Low levels of a harmonic trap with a Gaussian dimple, bounded by tangent power laws

In the continuum in three dimensions, H = −½∇² + V(r) (ħ = 1, unit mass), with V(r) = r²/2 − 20e^(−0.5r²). A level (n,ℓ) has n radial nodes and angular momentum ℓ. Bound (0,0), (0,1), (0,2), (0,3), (2,0), (0,4), (2,1), (1,3) and (3,0), with errors relative to each level's kinetic energy.

Bounds are rounded outwards (lower ones down, upper ones up). Errors and gaps come from the printed numbers.

Here V′ = r + 20r e^(−0.5r²) is positive, and V″ = 1 + (20 − 20r²)e^(−0.5r²). If V is a convex function of h(r), each tangent c + a h lies below V and bounds every level from below, by min–max. Concavity gives upper bounds. Any contact radius t is valid. The tables round the best t, and give the tangent's a and c, the level in the potential a h, and the bound that results. Errors are measured from the middle of the node count's intervals, in the last table.

For h = r², rV″ − V′ = −20r³e^(−0.5r²) is negative, so V is concave in h. Then a = 0.5 + 10e^(−0.5t²) and c = −10(2 + t²)e^(−0.5t²). The oscillator gives E ≤ c + M√(0.5a), with M = 4n + 2ℓ + 3. This is best where t³V′ = t⁴ + 20t⁴e^(−0.5t²) equals 0.25M².
level | M | t | a | c | level of a h | upper | error
(0,0) | 3 | 0.6 | 8.853 | −19.712 | 6.312 | −13.40 | 6.0%
(0,1) | 5 | 0.8 | 7.7615 | −19.170 | 9.850 | −9.32 | 6.5%
(0,2) | 7 | 0.98 | 6.6866 | −18.315 | 12.799 | −5.51 | 7.1%
(0,3) | 9 | 1.16 | 5.6028 | −17.072 | 15.064 | −2.00 | 7.9%
(2,0) | 11 | 1.35 | 4.5202 | −15.367 | 16.537 | 1.17 | 28%
(0,4) | 11 | 1.35 | 4.5202 | −15.367 | 16.537 | 1.17 | 8.8%
(2,1) | 13 | 1.58 | 3.37021 | −12.906 | 16.876 | 3.97 | 37%
(1,3) | 13 | 1.58 | 3.37021 | −12.906 | 16.876 | 3.97 | 26%
(3,0) | 15 | 1.91 | 2.11371 | −9.114 | 15.421 | 6.31 | 50%

For h = −1/r^(3/2), rV″ + 5V′/2 = 3.5r + (70r − 20r³)e^(−0.5r²) is positive, so V is convex in h. Then a = 2t^(7/2) (1 + 20e^(−0.5t²))/3 and c = 7t²/6 + (40t²/3 − 20)e^(−0.5t²). By scaling, E ≥ c + 0.5ε(2a)⁴, where ε is a node-count bound for −∇² − 1/r^(3/2).
level | ε | t | a | c | level of a h | lower | error
(0,0) | −0.29863 | 0.44 | 0.7216 | −15.586 | −0.648 | −16.24 | 89%
(0,1) | −0.0026538 | 0.67 | 2.7867 | −10.673 | −1.280 | −11.96 | 51%
(0,2) | −0.00019705 | 0.86 | 5.827 | −6.142 | −1.817 | −7.96 | 34%
(0,3) | −0.000032362 | 1.04 | 9.671 | −1.986 | −2.265 | −4.26 | 24%
(2,0) | −0.0014003 | 0.71 | 3.326 | −9.732 | −1.371 | −11.2 | 161%
(0,4) | −0.0000080925 | 1.23 | 14.29 | 1.846 | −2.700 | −0.86 | 18%
(2,1) | −0.00011355 | 0.91 | 6.8145 | −4.955 | −1.959 | −6.92 | 132%
(1,3) | −0.000012278 | 1.16 | 12.5587 | 0.519 | −2.443 | −1.93 | 59%
(3,0) | −0.00030303 | 0.82 | 5.089 | −7.10 | −1.63 | −8.8 | 200%

A validated node count gives the true levels. They are shown with the gap between the best bounds above, the uncertified kinetic energy and mean radius, and the local power 1 + rV″/V′ there:
level | E between | envelope gap | ⟨T⟩ | ⟨r⟩ | power
(0,0) | −13.580 and −13.579 | 95% | 2.98 | 0.564 | 1.70
(0,1) | −9.621 and −9.620 | 57% | 4.63 | 0.780 | 1.43
(0,2) | −5.938 and −5.937 | 41% | 5.98 | 0.974 | 1.12
(0,3) | −2.554 and −2.553 | 32% | 6.99 | 1.17 | 0.75
(2,0) | −0.679 and −0.678 | 190% | 6.52 | 1.38 | 0.31
(0,4) | 0.503 and 0.504 | 27% | 7.61 | 1.38 | 0.31
(2,1) | 1.598 and 1.599 | 169% | 6.45 | 1.65 | −0.28
(1,3) | 2.154 and 2.155 | 86% | 6.88 | 1.65 | −0.28
(3,0) | 3.264 and 3.265 | 250% | 6.04 | 1.93 | −0.82

Of the eight steps between these levels in order of energy, the envelopes prove (0,0) < (0,1), (0,1) < (0,2) and (0,2) < (0,3). Concavity in r² itself (Baumgartner–Grosse–Martin) puts (2,1) below (1,3), in fact by 0.56.